Bounds on the magnetization of the Hubbard model on a chain with pentagons and five sites per cell at n = 8/5

Spin-½ electrons move on an infinite one-dimensional lattice with sites A, B, C, D and E in each cell. Each cell's bonds, with the far end's cell offset in brackets, are of four types:
  α: A–B
  β: A–C, A–D
  γ: A–E, E–A(1)
  δ: B–B(1)
Coordination numbers are 5 for A, 3 for B, 1 for C and D, and 2 for E.

  H = −Σ_bonds t T_ij + Σ_sites U d_i,

with T_ij = Σ_σ (c†_iσ c_jσ + h.c.), n_i = n_i↑ + n_i↓ and d_i = n_i↑ n_i↓. Here t = 1 and U = 8. There are n = 8/5 electrons per site, or 8 per cell. Let m be twice the total Sᶻ per site, and e(m) the lowest energy per site at that m. How large can m be in a ground state, with and without a field term −b m?

Bounds are rounded outwards (lower ones down, upper ones up), and the lines' intercepts down. Percentages come from the printed numbers, and the percentage of saturation is rounded up.

Lower bounds come from Anderson's argument. In a symmetry-averaged state equivalent terms have equal means, so one cell of H − μ Σ n_i − 2bSᶻ has the same mean as any cluster operator h with the same total coefficient for each type of term. That mean is at least the lowest level of h over all particle numbers, or the sum of these if several clusters share h. The equivalent sites are C ~ D. The coefficients are optimized on the sites A0 B0 C0 B1 (I) and A0 C0 E0 A1 (II), and then on B0 E0 A1 B1 C1 D1 E1 B2, there with T_ij and S_i·S_j allowed on further pairs (S_i the spin at i), in 10 s a point. Sites are named by position, so B1 is site B of cell 1. Upper bounds are from matrix-product states of bond dimension up to 56. The gap between the two is given relative to the energy 0.738 that the lowest trial state gains over uncorrelated sites, filled at random so as to minimize just the on-site terms. These have energy 4.800.

At m = 2/15, with sites numbered from 1 as listed, the coefficients on four sites, at μ = 9.3 and b = 0.36, round to
  h on I = −T_12 − 0.84 T_13 − T_24 + 3.64 d_1 + 6.4 d_2 + 1.6 d_4 + 6.11 d_3 − 4.15 n_1 − 7.13 n_2 − 2.17 n_4 − 7.27 n_3 − 0.37 Sᶻ_1 − 0.35 Sᶻ_2 − 0.37 Sᶻ_4 − 0.63 Sᶻ_3.
  h on II = −1.16 T_12 − 1.27 T_13 − 0.73 T_34 + 4.05 d_1 + 0.31 d_4 + 9.89 d_2 + 8 d_3 − 4.52 n_1 − 0.63 n_4 − 11.33 n_2 − 9.3 n_3 − 0.1 Sᶻ_1 − 0.25 Sᶻ_4 − 0.81 Sᶻ_2 − 0.72 Sᶻ_3.
With 0, 1, 2, … electrons the lowest levels are about 0.00, −8.00, −15.54, −20.11, −22.72, −24.25, −24.781, −24.774, −23.69 on I; 0.00, −11.94, −21.92, −27.18, −29.15, −30.16, −30.462, −30.459, −29.31 on II. The proved minima give e ≥ [−24.7815 − 30.4617 + 9.3 × 8 + 0.36 × 2/3]/5 ≥ 3.879.

At m = 4/15, the coefficients on four sites, at μ = 9.23 and b = 0.38, round to
  h on I = −T_12 − 0.84 T_13 − T_24 + 3.61 d_1 + 6.54 d_2 + 1.46 d_4 + 5.61 d_3 − 4.13 n_1 − 7.17 n_2 − 2.06 n_4 − 6.77 n_3 − 0.4 Sᶻ_1 − 0.42 Sᶻ_2 − 0.34 Sᶻ_4 − 0.63 Sᶻ_3.
  h on II = −1.16 T_12 − 1.29 T_13 − 0.71 T_34 + 4.45 d_1 − 0.06 d_4 + 10.39 d_2 + 8 d_3 − 4.8 n_1 − 0.3 n_4 − 11.69 n_2 − 9.23 n_3 − 0.11 Sᶻ_1 − 0.25 Sᶻ_4 − 0.89 Sᶻ_2 − 0.76 Sᶻ_3.
The levels are about 0.00, −7.92, −15.13, −19.63, −22.15, −23.65, −24.170, −24.173, −23.04 on I; 0.00, −12.33, −22.29, −27.74, −29.54, −30.40, −30.530, −30.530, −29.26 on II. The proved minima give e ≥ [−24.1726 − 30.5303 + 9.23 × 8 + 0.38 × 4/3]/5 ≥ 3.928. A separate certificate, not shown, has less rounded coefficients, and its own minima over all particle numbers give 3.929.

The table's other lower bounds, including all those on 8 sites, come from separate certificates that are not shown. Unless stated otherwise, what follows uses the better lower bound in each row. Full polarization is m = 2/5. Each certificate holds at every m, as a line of slope b below e(m).
m | lower bound, 4 sites | lower bound, 8 sites | upper bound | gap | the better bound's line
0 | 3.839 | 3.997 | 4.062 | 8.8% | 3.997
2/15 | 3.879 | 4.033 | 4.107 | 10% | 3.953 + 0.593m
1/5 | 3.904 | 4.075 | 4.133 | 7.9% | 3.945 + 0.649m
4/15 | 3.929 | 4.120 | 4.177 | 7.7% | 3.924 + 0.734m
2/5 | 3.980 | 4.222 | 4.248 | 3.5% | –
At full polarization any large enough b will do, so no line is listed.

Without a field, no line may lie above a trial energy at the ground state's m. Here the state with m = 0 reaches 4.062, so m ≤ (4.062 − 3.945)/0.649 ≤ 0.19. That is 48% of saturation at most. By convexity and spin reversal e(0) is the minimum, so full polarization costs at least 4.222 − 4.062 = 0.16 and at most 4.248 − 3.997 = 0.251 per site. To beat the state with m = 1/5, saturation needs b ≥ (4.222 − 4.133)/0.2 ≥ 0.445.

In a field, m minimizes e − bm. A line a + sm and a trial value Φ of e − bm then require a + (s − b)m ≤ Φ.
  At b = 0.1 the state with m = 0 reaches 4.062, so m ≤ (4.062 − 3.945)/(0.649 − 0.1) ≤ 0.22.
  At b = 0.3 the state with m = 0 reaches 4.062, so m ≤ (4.062 − 3.924)/(0.734 − 0.3) ≤ 0.32.
  At b = 0.4 the state with m = 1/5 reaches 4.053, so m ≤ (4.053 − 3.924)/(0.734 − 0.4) ≤ 0.39.
  At b = 0.6 the table's lines give no useful limit on m.

Convexity also brackets the field that holds a given m between chords (lower limits under 0.01 are left out):
  m = 2/15: b ≤ (4.248 − 4.033)/(4/15) ≤ 0.81
  m = 1/5: b ≥ (4.075 − 4.062)/0.2 ≥ 0.06 and b ≤ (4.248 − 4.075)/0.2 ≤ 0.87
  m = 4/15: b ≥ (4.120 − 4.062)/(4/15) ≥ 0.21 and b ≤ (4.248 − 4.120)/(2/15) ≤ 0.96